Temple and Schur bounds for Cr₅ as a trigonal bipyramid without equatorial bonds

All 5 sites are Cr³⁺ (s = 3/2). H = Σ J Sᵢ·Sⱼ over 6 bonds (model values, cm⁻¹):
J = 16 on 1–4
J = 12 on 1–5, 2–5, 3–4
J = 10 on 2–4
J = 8 on 3–5
Bound E(S), the lowest energy of total spin S, and find the ground state's spin.

Bounds are rounded outwards (lower ones down, upper ones up), and the squared elements w and the terms of Schur's sum are rounded up. Errors and differences come from the printed numbers.

With S(…) summing spins, H is H₀ = 12 S(1,2,3)·S(4,5) plus V = 4 S₁·S₄ − 2 S₂·S₄ − 4 S₃·S₅. If S(1,3), S(1,2,3) and S(4,5) have spins a, b and c, H₀ has Kambe's levels ε = −6 b(b+1) − 6 c(c+1) + 6 S(S+1). Piece by piece,
  4 S₁·S₄ ≥ −4×(3/2)×(3/2 + 1) = −15
  −2 S₂·S₄ ≥ −2×(3/2)×(3/2) = −4.5
  −4 S₃·S₅ ≥ −4×(3/2)×(3/2) = −9
So V ≥ −15 − 4.5 − 9 = −28.5.

By Weyl, a sector's nth level is at least its nth ε − 28.5; ρ is this bound for n = 2. Its first Kambe state has ⟨H⟩ = η ≥ E, where each bond of V adds J × projection factors × the dot product of the groups it joins. V's squared elements w to other states follow from 6j symbols, and only nonzero ones are listed. Temple gives E ≥ η − Σw/(ρ − η) if η < ρ. The Schur complement gives E ≥ L if L < ρ and Σ w/(ε − 28.5 − L) ≤ η − L.

S = 3/2, 34 multiplets: (a, b, c) = (3, 9/2, 3) at ε = −198, (2, 7/2, 3) at −144, (3, 7/2, 3) at −144, (2, 7/2, 2) at −108, …
  η = −198 + 4×(1/3)×(1/2)×(−33/2) − 2×(1/3)×(1/2)×(−33/2) − 4×(1/3)×(1/2)×(−33/2) = −192.5, and ρ = −172.5.
  To (2, 7/2, 3) at −144: w = (4 + 4)²×15/64 = 15
  To (3, 7/2, 3) at −144: w = (4 + 2×2 − 4)²×5/64 = 1.25
  To (3, 7/2, 2) at −108: w = (4 + 2×2 + 4)²×15/64 = 33.75
  Temple: E ≥ −192.5 − 50/20 ≥ −195.000.
  Schur: L = −193.85 works, as 15/21.35 + 1.25/21.35 + 33.75/57.35 ≤ 0.7026 + 0.0586 + 0.5885 = 1.3497 ≤ 1.35.

S = 5/2, 36 multiplets: (a, b, c) = (3, 9/2, 3) at ε = −168, (3, 9/2, 2) at −132, (2, 7/2, 3) at −114, (3, 7/2, 3) at −114, …
  η = −168 + 4×(1/3)×(1/2)×(−14) − 2×(1/3)×(1/2)×(−14) − 4×(1/3)×(1/2)×(−14) = −490/3, between −163.3334 and −163.3333, and ρ = −160.5.
  To (3, 9/2, 2) at −132: w = (4 − 2 + 4)²×55/144 = 13.75
  To (2, 7/2, 3) at −114: w = (4 + 4)²×55/96 < 36.67
  To (3, 7/2, 3) at −114: w = (4 + 2×2 − 4)²×55/288 < 3.056
  To (3, 7/2, 2) at −78: w = (4 + 2×2 + 4)²×55/288 = 27.5
  Temple: E ≥ −163.3334 − 80.976/2.8333 ≥ −191.914.
  Schur: L = −167.381 works, as 13.75/6.881 + 36.67/24.881 + 3.056/24.881 + 27.5/60.881 ≤ 1.9983 + 1.4739 + 0.1229 + 0.4518 = 4.0469 ≤ 4.0476.

S = 1/2, 20 multiplets: (a, b, c) = (2, 7/2, 3) at ε = −162, (3, 7/2, 3) at −162, (1, 5/2, 3) at −120, (2, 5/2, 3) at −120, …
  η = −162 + 4×(2/7)×(1/2)×(−27/2) − 2×(3/7)×(1/2)×(−27/2) − 4×(2/7)×(1/2)×(−27/2) = −2187/14, between −156.2143 and −156.2142. The lowest ε is degenerate, so Weyl's E ≥ −190.5 stands.

Diagonalization certifies −193.17908 ≤ E(3/2) ≤ −193.17907. Errors from that upper end, relative to η − E ≈ −192.5 + 193.17907 = 0.67907, with Schur and Ritz keeping the lowest Kambe states exactly:
  Weyl: ≥ −226.5 (4907%)
  Temple: ≥ −195.000 (268%)
  1 state: ≥ −193.85 (98.8%), ≤ −192.5 (100%)
  3 states: ≥ −193.379 (29%), ≤ −192.791 (57%)
  5 states: ≥ −193.1821 (0.45%), ≤ −193.1712 (1.2%)
  12 states: ≥ −193.1807 (0.24%), ≤ −193.1735 (0.82%)
  18 states: ≥ −193.17909 (<0.01%), ≤ −193.17903 (<0.01%)
With the true second level, about −145.46, in place of ρ, Temple's formula would give −192.5 − 50/47.04 ≈ −193.563, an error of 57%.

For other spins Weyl gives E(7/2) ≥ −154.5 from (3, 9/2, 3), E(9/2) ≥ −100.5 from (3, 9/2, 3), E(11/2) ≥ −34.5 from (3, 9/2, 3), and no less for the rest. So S = 3/2 is lowest, by between −190.5 + 193.17907 = 2.67907 and −163.3333 + 193.17908 = 29.84578 cm⁻¹.